Three-index conditions on a few orbitals: singlet MgSi at 3.7 Å, (6e, 8o)

The bond is stretched from 2.54 to 3.7 Å. H is the Coulomb Hamiltonian of 6 electrons in the 8 natural orbitals of a ¹A₂ CASSCF/cc-pVTZ solution, with 10 inner orbitals (6 a₁, 2 b₁, 2 b₂) kept full. This finite model is defined by its integrals in double precision, and its lower bounds say nothing about the continuum.

Orbitals (C2v labels; outer means beyond the valence shells):
1 (a₁): Si 3sσ
2 (a₁): Mg 3sσ
3 (b₁), 4 (b₂): Si 3pπ
5 (b₁), 6 (b₂): Mg 3pπ
7 (a₁): Si 3pσ
8 (a₁): outer Si dδ

The determinant Φ with occupations |22200000⟩ lies at −488.3998 hartree. E is H's lowest singlet eigenvalue, in millihartree (mEh) from there, and −E will be called the correlation energy. On which orbitals must T1 and T2′ be imposed to mend the DQG lower bound?

Energy bounds are rounded outwards (lower ones down, upper ones up). The gaps and percentages that follow come from the printed numbers.

⟨H⟩ is linear in the one- and two-electron density matrices (the moments), so its minimum under conditions that every state obeys is a lower bound, here certified in interval arithmetic. The minimizing moments are called the optimum. With annihilators a, occupations n = a†a and their total N, ⟨B†B⟩ ≥ 0 for any linear combination B of monomials aa (D), a†a† (Q) or a†a (G). For aaa (T1) or a†aa (T2), the three-electron terms cancel in ⟨B†B + BB†⟩ ≥ 0. T2′ is ⟨B†B + CC†⟩ ≥ 0, where C is of type a†aa and B adds single annihilators to it. The moments are spin-invariant, and obey the sum rules ⟨X(N − 6)⟩ = ⟨XS_z⟩ = 0 for X = 1 or a†a.

Full CI (272 ¹A₂ functions) gives a state Ψ with the leading weights |22110000⟩ 0.897, |12110001⟩ 0.027, |20112000⟩ 0.025, |20110200⟩ 0.025, |02110020⟩ 0.014, |02110002⟩ 0.0018 and occupations 1.935, 1.886, 0.999, 0.999, 0.056, 0.056, 0.035, 0.034. By symmetry Φ has no weight in it, so the correlation energy here includes a change of configuration. Ψ proves E ≤ −94.336 and is numerically exact, so a lower bound's gap to that is its own slack. DQG gives E ≥ −107.91 in 0.09 s, a gap of 13.574 mEh, or 14% of the correlation energy.

Restricted to k orbitals, T1 and T2′ are matrices with one row for each operator, or k(2k² − k + 1) spin-adapted rows. The DQG optimum, with (uncertified) occupations 1.916, 1.863, 0.984, 0.984, 0.066, 0.066, 0.080, 0.040, violates them by over 10⁻⁵ on 15 of the 28 pairs, 48 of the 56 triples and 70 of the 70 quadruples of orbitals. An eigenvalue is the least value of a condition's mean square over B with coefficients of norm 1. Each line below adds the conditions on one of the most violated sets to DQG, or on all sets of a size at once, as separate matrices.
orbitals | rows | lowest eigenvalue | E ≥ | DQG gap closed
{2,8} | 14 | −0.0082 | −107.84 | 0.5%
{3,5} | 14 | −0.0075 | −107.89 | 0.1%
{1,3,8} | 48 | −0.023 | −104.09 | 28%
{1,4,8} | 48 | −0.023 | −104.09 | 28%
{1,2,7} | 48 | −0.017 | −107.19 | 5.3%
{1,2,3,8} | 116 | −0.025 | −102.29 | 41%
{1,2,4,8} | 116 | −0.025 | −102.29 | 41%
{1,3,4,8} | 116 | −0.024 | −103.52 | 32%
{1,3,5,8} | 116 | −0.023 | −103.95 | 29%
all pairs | 392 | – | −107.30 | 4.5%
all triples | 2688 | – | −102.11 | 43%
all quadruples | 8120 | – | −99.57 | 61%

Now grow the best of those quadruples, 1 [Si 3sσ], 2 [Mg 3sσ], 4 [Si 3pπ] and 8 [outer Si dδ], by adding each time the orbital that exposes the lowest eigenvalue. The DQG optimum violates T2′ on the set. Take B₁ = a†₄↓a₄↑a₁↑ and B₂ = a†₁↓a₈↑a₁↑ (braces are anticommutators).
rounded mean of | Ψ | DQG
{B₁†, B₁} = n₁↑n₄↑(1−n₄↓) + (1−n₁↑)(1−n₄↑)n₄↓ = n₄↓ + n₁↑n₄↑ − n₁↑n₄↓ − n₄↑n₄↓ | 0.489 | 0.481
{B₂†, B₂} = n₁↑(1−n₁↓)n₈↑ + (1−n₁↑)n₁↓(1−n₈↑) | 0.020 | 0.006
{B₁†, B₂} = −[n₁↑ + (1−n₁↑)]a†₁↓a†₄↑a₈↑a₄↓ = −a†₁↓a†₄↑a₈↑a₄↓ | −0.070 | −0.077
In the last column the cross term's size exceeds the Cauchy–Schwarz limit √(0.481×0.006) = 0.054. For B = B₁ + 5B₂, ⟨B†B + BB†⟩ = 0.481 + 25×0.006 − 10×0.077 = −0.139, against 0.289 in Ψ. With 116 rows on {1,2,4,8} (0.1 s), E ≥ −102.29: 41% of the DQG gap is closed.

Adding orbital 3, 5, 6 or 7 would expose an eigenvalue of −0.016, −0.013, −0.012 or −0.013, so 3 [Si 3pπ] is next. The previous optimum violates T2′ on the enlarged set. Take B₁ = a†₂↓a₂↑a₁↓ and B₂ = a†₂↓a₃↓a₃↑.
rounded mean of | Ψ | optimum
{B₁†, B₁} = n₁↓n₂↑(1−n₂↓) + (1−n₁↓)(1−n₂↑)n₂↓ = n₂↓ + n₁↓n₂↑ − n₁↓n₂↓ − n₂↑n₂↓ | 0.0050 | 0.0077
{B₂†, B₂} = (1−n₂↓)n₃↑n₃↓ + n₂↓(1−n₃↑)(1−n₃↓) | 0.0016 | 0.0024
{B₁†, B₂} = [(1−n₂↓) + n₂↓]a†₁↓a†₂↑a₃↓a₃↑ = a†₁↓a†₂↑a₃↓a₃↑ | 0.0000 | 0.0078
In the last column the cross term's size exceeds the Cauchy–Schwarz limit √(0.0077×0.0024) = 0.0043. For B = B₁ − B₂, ⟨B†B + BB†⟩ = 0.0077 + 0.0024 − 2×0.0078 = −0.0055, against 0.0066 in Ψ. With 230 rows on {1,2,3,4,8} (0.2 s), E ≥ −101.40: 48% of the DQG gap is closed.

Adding orbital 5, 6 or 7 would expose an eigenvalue of −0.014, −0.014 or −0.010, so 5 [Mg 3pπ] is next. The previous optimum violates T1 on the enlarged set. Take B₁ = a₄↓a₄↑a₃↑ and B₂ = a₅↑a₃↓a₃↑.
rounded mean of | Ψ | optimum
{B₁†, B₁} = n₃↑n₄↑n₄↓ + (1−n₃↑)(1−n₄↑)(1−n₄↓) = 1 − n₃↑ − n₄↑ − n₄↓ + n₃↑n₄↑ + n₃↑n₄↓ + n₄↑n₄↓ | 0.0014 | 0.0038
{B₂†, B₂} = n₃↑n₃↓n₅↑ + (1−n₃↑)(1−n₃↓)(1−n₅↑) | 0.0014 | 0.0004
{B₁†, B₂} = [n₃↑ + (1−n₃↑)]a†₄↑a†₄↓a₅↑a₃↓ = a†₄↑a†₄↓a₅↑a₃↓ | 0.0000 | 0.0056
In the last column the cross term's size exceeds the Cauchy–Schwarz limit √(0.0038×0.0004) = 0.0012. For B = B₁ − B₂, ⟨B†B + BB†⟩ = 0.0038 + 0.0004 − 2×0.0056 = −0.0070, against 0.0028 in Ψ.
The previous optimum violates T2′ on the enlarged set. For B = a†₅↓a₅↑a₃↑, {B†, B} = n₃↑n₅↑(1−n₅↓) + (1−n₃↑)(1−n₅↑)n₅↓ = n₅↓ + n₃↑n₅↑ − n₃↑n₅↓ − n₅↑n₅↓ has the mean 0.001 in Ψ, but −0.005 in that optimum. With 402 rows on {1,2,3,4,5,8} (0.4 s), E ≥ −100.45: 55% of the DQG gap is closed.

Adding orbital 6 or 7 would expose an eigenvalue of −0.020 or −0.017, so 6 [Mg 3pπ] is next. The previous optimum violates T1 on the enlarged set. Take B₁ = a₄↑a₃↓a₃↑ and B₂ = a₆↑a₄↓a₄↑.
rounded mean of | Ψ | optimum
{B₁†, B₁} = n₃↑n₃↓n₄↑ + (1−n₃↑)(1−n₃↓)(1−n₄↑) = 1 − n₃↑ − n₃↓ − n₄↑ + n₃↑n₃↓ + n₃↑n₄↑ + n₃↓n₄↑ | 0.0014 | 0.0037
{B₂†, B₂} = n₄↑n₄↓n₆↑ + (1−n₄↑)(1−n₄↓)(1−n₆↑) | 0.0014 | 0.0020
{B₁†, B₂} = [n₄↑ + (1−n₄↑)]a†₃↑a†₃↓a₆↑a₄↓ = a†₃↑a†₃↓a₆↑a₄↓ | 0.0000 | −0.0053
In the last column the cross term's size exceeds the Cauchy–Schwarz limit √(0.0037×0.0020) = 0.0027. For B = B₁ + B₂, ⟨B†B + BB†⟩ = 0.0037 + 0.0020 − 2×0.0053 = −0.0049, against 0.0028 in Ψ.
The previous optimum violates T2′ on the enlarged set. For B = a†₆↓a₆↑a₄↑, {B†, B} = n₄↑n₆↑(1−n₆↓) + (1−n₄↑)(1−n₆↑)n₆↓ = n₆↓ + n₄↑n₆↑ − n₄↑n₆↓ − n₆↑n₆↓ has the mean 0.001 in Ψ, but −0.004 in that optimum. With 644 rows on {1,2,3,4,5,6,8} (0.7 s), E ≥ −98.45: 70% of the DQG gap is closed.

Orbital 7 [Si 3pσ] comes last. With 968 rows on {1,2,3,4,5,6,7,8} (1.7 s), E ≥ −94.658: 98% of the DQG gap is closed, and 0.322 mEh (0.34% of the correlation energy) is left.

Leaving one orbital out loses part of the full gain, from DQG to T1 and T2′ on all orbitals:
orbital | occupation in Ψ | E ≥ | share of the full gain lost
1 [Si 3sσ] | 1.935 | −103.67 | 68%
2 [Mg 3sσ] | 1.886 | −101.06 | 48%
3 [Si 3pπ] | 0.999 | −97.64 | 23%
4 [Si 3pπ] | 0.999 | −97.64 | 23%
5 [Mg 3pπ] | 0.056 | −98.13 | 26%
6 [Mg 3pπ] | 0.056 | −98.13 | 26%
7 [Si 3pσ] | 0.035 | −98.45 | 29%
8 [outer Si dδ] | 0.034 | −100.88 | 47%

So 6 of the 8 orbitals, with 42% of the rows, bring 56% of what all 8 gain.